Traces of powers of H for eight Pauli strings on three qubits

Each site has a spin ½ with Pauli matrices X, Y, Z, and a string is a product of these. From symmetries and four moments of the spectrum, bound the lowest eigenvalue E₀ of
  (a) H = Z₁ + X₂ − Z₁X₂ + X₁Z₂ − X₂X₃ + X₁X₂X₃ − Z₁Y₂X₃ − Z₁Z₂Y₃
  (b) H = −Z₁ − X₂ + Z₁X₂ − X₁Z₂ − X₂X₃ − X₁X₂X₃ − Z₁Y₂X₃ − Z₁Z₂Y₃

Bounds are rounded outwards (lower ones down, upper ones up). Percentages come from the rounded numbers as printed.

(a) Let τ be the trace divided by 8, which picks out the constant term. Then τ(H) = 0 and τ(H²) = 1 + 1 + 1 + 1 + 1 + 1 + 1 + 1 = 8. The commuting pairs give
  2(Z₁)(X₂) = 2Z₁X₂
  2(Z₁)(−Z₁X₂) = −2X₂
  2(Z₁)(−X₂X₃) = −2Z₁X₂X₃
  2(Z₁)(−Z₁Y₂X₃) = −2Y₂X₃
  2(Z₁)(−Z₁Z₂Y₃) = −2Z₂Y₃
  2(X₂)(−Z₁X₂) = −2Z₁
  2(X₂)(−X₂X₃) = −2X₃
  2(X₂)(X₁X₂X₃) = 2X₁X₃
  2(−Z₁X₂)(X₁Z₂) = −2Y₁Y₂
  2(−Z₁X₂)(−X₂X₃) = 2Z₁X₃
  2(X₁Z₂)(−Z₁Y₂X₃) = 2Y₁X₂X₃
  2(−X₂X₃)(X₁X₂X₃) = −2X₁
  2(−X₂X₃)(−Z₁Z₂Y₃) = 2Z₁Y₂Z₃
  2(X₁X₂X₃)(−Z₁Y₂X₃) = −2Y₁Z₂
  2(−Z₁Y₂X₃)(−Z₁Z₂Y₃) = −2X₂Z₃
so H² = 8 + 2Z₁X₂ − 2X₂ − 2Y₁Z₂ − 2Z₁X₂X₃ + 2Y₁X₂X₃ − 2Y₂X₃ − 2Z₂Y₃ − 2Z₁ − 2X₃ + 2X₁X₃ − 2Y₁Y₂ + 2Z₁X₃ − 2X₁ + 2Z₁Y₂Z₃ − 2X₂Z₃. Pairing equal strings, τ(H³) = −2 − 2 − 2 = −6 and τ(H⁴) = 8² + 2² + 2² + 2² + 2² + 2² + 2² + 2² + 2² + 2² + 2² + 2² + 2² + 2² + 2² + 2² = 124.

By Samuelson's inequality, a value taken by a fraction w of a list is within √(variance·(1/w − 1)) of its mean. With w = 1/8, E₀ ≥ −√(8·7) = −2√14 ≥ −7.4834.

The same inequality holds for the spectrum of (H − 1)². For (H − a)², the mean is τ(H²) + a² and the variance is τ(H⁴) − τ(H²)² − 4aτ(H³) + 4a²τ(H²). Here the mean is 8 + 1 = 9 and the variance is 124 − 64 + 24 + 32 = 116. So (E₀ − 1)² ≤ 9 + √(116·7) = 9 + 2√203, and E₀ ≥ −5.1234.

The best mixed state proportional to (H − b)² has as its energy the lower root of τ(H²)x² − τ(H³)x − τ(H²)². From 8x² + 6x − 64 = 0, E₀ ≤ −3.2281. To do better, take the state (unnormalized, with Z = 1 on ↑):
  2|↑↑↑⟩ − 2|↑↑↓⟩ − i|↑↓↑⟩ + (1 + i)|↑↓↓⟩ − 7|↓↑↑⟩ + (5 + 3i)|↓↑↓⟩ + (7 + i)|↓↓↑⟩ + (−5 + 2i)|↓↓↓⟩ on sites 1, 2 and 3, with ⟨Z₁⟩ = −151/173, ⟨X₂⟩ = −140/173, ⟨X₁Z₂⟩ = −40/173, ⟨Z₁X₂⟩ = 132/173, ⟨X₂X₃⟩ = 150/173, ⟨X₁X₂X₃⟩ = −68/173, ⟨Z₁Y₂X₃⟩ = 68/173, ⟨Z₁Z₂Y₃⟩ = 78/173
This gives ⟨H⟩ = −151/173 − 140/173 − 132/173 − 40/173 − 150/173 − 68/173 − 68/173 − 78/173 = −827/173 ≤ −4.7803.

Hence −5.1234 ≤ E₀ ≤ −4.7803, a gap of 7.2% of the trial energy's depth below the spectrum's mean (at 0). Numerically (uncertified) E₀ ≈ −4.8117, so the lower bound has 91% of the slack.

(b) Here τ(H²) = 1 + 1 + 1 + 1 + 1 + 1 + 1 + 1 = 8. The commuting pairs give
  2(−Z₁)(−X₂) = 2Z₁X₂
  2(−Z₁)(Z₁X₂) = −2X₂
  2(−Z₁)(−X₂X₃) = 2Z₁X₂X₃
  2(−Z₁)(−Z₁Y₂X₃) = 2Y₂X₃
  2(−Z₁)(−Z₁Z₂Y₃) = 2Z₂Y₃
  2(−X₂)(Z₁X₂) = −2Z₁
  2(−X₂)(−X₂X₃) = 2X₃
  2(−X₂)(−X₁X₂X₃) = 2X₁X₃
  2(Z₁X₂)(−X₁Z₂) = −2Y₁Y₂
  2(Z₁X₂)(−X₂X₃) = −2Z₁X₃
  2(−X₁Z₂)(−Z₁Y₂X₃) = −2Y₁X₂X₃
  2(−X₂X₃)(−X₁X₂X₃) = 2X₁
  2(−X₂X₃)(−Z₁Z₂Y₃) = 2Z₁Y₂Z₃
  2(−X₁X₂X₃)(−Z₁Y₂X₃) = 2Y₁Z₂
  2(−Z₁Y₂X₃)(−Z₁Z₂Y₃) = −2X₂Z₃
so H² = 8 + 2Z₁X₂ − 2X₂ + 2Y₁Z₂ + 2Z₁X₂X₃ − 2Y₁X₂X₃ + 2Y₂X₃ + 2Z₂Y₃ − 2Z₁ + 2X₃ + 2X₁X₃ − 2Y₁Y₂ − 2Z₁X₃ + 2X₁ + 2Z₁Y₂Z₃ − 2X₂Z₃. Pairing equal strings, τ(H³) = 2 + 2 + 2 = 6 and τ(H⁴) = 8² + 2² + 2² + 2² + 2² + 2² + 2² + 2² + 2² + 2² + 2² + 2² + 2² + 2² + 2² + 2² = 124.

With w = 1/8, E₀ ≥ −√(8·7) = −2√14 ≥ −7.4834.

The same inequality holds for the spectrum of (H − 3/2)². Here the mean is 8 + 9/4 = 41/4 and the variance is 124 − 64 − 36 + 72 = 96. So (E₀ − 3/2)² ≤ 41/4 + √(96·7) = 41/4 + 4√42, and E₀ ≥ −4.5144.

From 8x² − 6x − 64 = 0, E₀ ≤ −2.4781. To do better, take the state:
  (2 − 7i)|↑↑↑⟩ + 7|↑↑↓⟩ + (4 + 5i)|↑↓↑⟩ + (5 − 3i)|↑↓↓⟩ + (3 − 3i)|↓↑↑⟩ + 3|↓↑↓⟩ + (2 − 3i)|↓↓↑⟩ + (1 − 2i)|↓↓↓⟩ on sites 1, 2 and 3, with ⟨Z₁⟩ = ⟨X₁X₂X₃⟩ = 22/37, ⟨X₂⟩ = 26/111, ⟨X₁Z₂⟩ = 44/111, ⟨Z₁X₂⟩ = −10/111, ⟨X₂X₃⟩ = 2/3, ⟨Z₁Y₂X₃⟩ = ⟨Z₁Z₂Y₃⟩ = 76/111
This gives ⟨H⟩ = −22/37 − 26/111 − 10/111 − 44/111 − 2/3 − 22/37 − 76/111 − 76/111 = −146/37 ≤ −3.9459.

Hence −4.5144 ≤ E₀ ≤ −3.9459, a gap of 14% of the trial energy's depth below the spectrum's mean (at 0). Numerically E₀ ≈ −3.9634, so the lower bound has 97% of the slack.